Electron capture from hydrogen (n = 2) into Ne⁹⁺ (n = 14)

An electron in ℝ³ has H = −½Δ − 10/r_A − 1/r_B in atomic units, with A and B fixed R apart. In ξ = (r_A+r_B)/R and η = (r_B−r_A)/R, the level 14qσ of NeH¹⁰⁺ has axial angular momentum m = 0, one node in ξ and 12 nodes in η, and 15rσ has one more in η (the names are those of the united atom). How close do their energies E come for 50 ≤ R ≤ 75?

Bounds are rounded outwards (lower ones down, upper ones up). Percentages and the tables' bounds on the gap come from the printed numbers.

A's n = 14 parabolic state with n₁ = 1, n₂ = 12 has E ≈ −25/98 − 1/R − 231/(10R²) − 520.4/R³, and B's n = 2 state with n₂ = 0 has E ≈ −1/8 − 10/R + 30/R² − 60/R³. To order 1/R these uncertified curves meet at 9/(51/392) = 69.2, and with all their terms at 61.6. Their combinations have 12 + 0 = 12 or 13 nodes in η.

With E = −2p²/R², 2r_Ar_B(H−E) is the sum of X = −∂(ξ²−1)∂ + p²(ξ²−1) − 11Rξ on ξ > 1 and Y = −∂(1−η²)∂ + p²(1−η²) − 9Rη on |η| < 1. Both levels use X's second eigenvalue α, with Y's 13th or 14th β. Those never coincide, so 14qσ and 15rσ can't cross. As α + β grows with p and vanishes at a level, the level is above a trial energy exactly when α + β > 0 there. On Laguerre and Legendre series, X and Y are diagonal plus a sum of squares. Dropping the squares beyond a cut gives exact floors under α and β, and zeroing the coefficients beyond it gives ceilings.
At R = 61.1445 and p = 22.9292, 14qσ has α ≤ −580.326 and β ≤ 580.323, so α + β ≤ −0.003, and 15rσ has α ≥ −580.327 and β ≥ 580.330, so α + β ≥ 0.003. In Y, 525.7(1−η²) − 550.3η crests at η = −0.52 with the value 669.7, 89.4 above 14qσ's β ≈ 580.3, so the electron has to tunnel from B to A.

At 61.1445, cuts at N Laguerre and L Legendre terms give:
N | L | 14qσ | 15rσ | apart by at least | time
4 | 30 | [−0.433, −0.281] | [−0.366, −0.263] | overlap | 20 ms
4 | 33 | [−0.309, −0.281] | [−0.289, −0.275] | overlap | 20 ms
4 | 36 | [−0.2866, −0.2811] | [−0.2848, −0.2806] | overlap | 20 ms
5 | 39 | [−0.281333, −0.281247] | [−0.281324, −0.281230] | overlap | 30 ms
6 | 42 | [−0.2812559, −0.2812546] | [−0.2812469, −0.2812456] | 0.0000077 | 30 ms
7 | 46 | [−0.28125479, −0.28125477] | [−0.28124579, −0.28124577] | 0.00000898 | 30 ms

From 50 to 75 the two trade places. The last column has each one's probability (uncertified) of being on B's side of the crest in Y's potential.
R | 14qσ | 15rσ | gap ≤ | on B
50 | [−0.315, −0.314] | [−0.293, −0.292] | 0.023 | >0.99, 0.01
61.135 | [−0.281275, −0.281274] | [−0.281256, −0.281255] | 2.0×10⁻⁵ | 0.94, 0.06
61.14 | [−0.281264, −0.281263] | [−0.281252, −0.281251] | 1.3×10⁻⁵ | 0.84, 0.16
61.1445 | [−0.281254771, −0.281254770] | [−0.281245774, −0.281245773] | 9.00×10⁻⁶ | 0.52, 0.48
61.148 | [−0.281251, −0.281250] | [−0.281240, −0.281239] | 1.2×10⁻⁵ | 0.23, 0.77
61.155 | [−0.281244, −0.281243] | [−0.281224, −0.281223] | 2.1×10⁻⁵ | 0.05, 0.95
75 | [−0.275, −0.274] | [−0.254, −0.253] | 0.022 | <0.01, >0.99

A table says nothing between its rows, but the product RE falls as R grows, by the virial theorem. So on a stretch [x, y] the gap is at least (y × 15rσ's floor at y − x × 14qσ's ceiling at x)/y. For instance,
on [70, 75], (70×0.276 − 75×0.254)/75 ≥ 0.00360;
on [66.8, 70], (66.8×0.277 − 70×0.263)/70 ≥ 0.00133;
on [64.8, 66.8], (64.8×0.2789 − 66.8×0.2686)/66.8 ≥ 0.00194;
on [61.1446, 61.1456], (61.1446×0.2812546 − 61.1456×0.281244)/61.1456 ≥ 6.00×10⁻⁶;
on [61.1436, 61.1446], (61.1436×0.2812562 − 61.1446×0.2812457)/61.1446 ≥ 5.90×10⁻⁶;
on [61.1425, 61.1436], (61.1425×0.2812583 − 61.1436×0.2812471)/61.1436 ≥ 6.14×10⁻⁶;
on [51, 54.9], (51×0.31 − 54.9×0.287)/54.9 ≥ 0.000978;
on [50, 51], (50×0.314 − 51×0.291)/51 ≥ 0.0168.
44 stretches prove a gap of at least 5.00×10⁻⁶, 66 stretches (1.8 s) prove 8.30×10⁻⁶, and 109 stretches (3.1 s) prove 8.85×10⁻⁶. So the least gap is in [8.85×10⁻⁶, 9.00×10⁻⁶], which fixes it to 1.7%; its top end is 0.0072% of hydrogen's n = 2 binding energy.

The slopes of the two series differ by 9/R² − 106/R³ − 1381/R⁴ = 0.00185 at R = 61.1. With that, Landau–Zener theory (no bound) gives even odds of capture in one passage at the radial speed π(9.00×10⁻⁶)²/(2 ln 2 × 0.00185) = 9.9×10⁻⁸.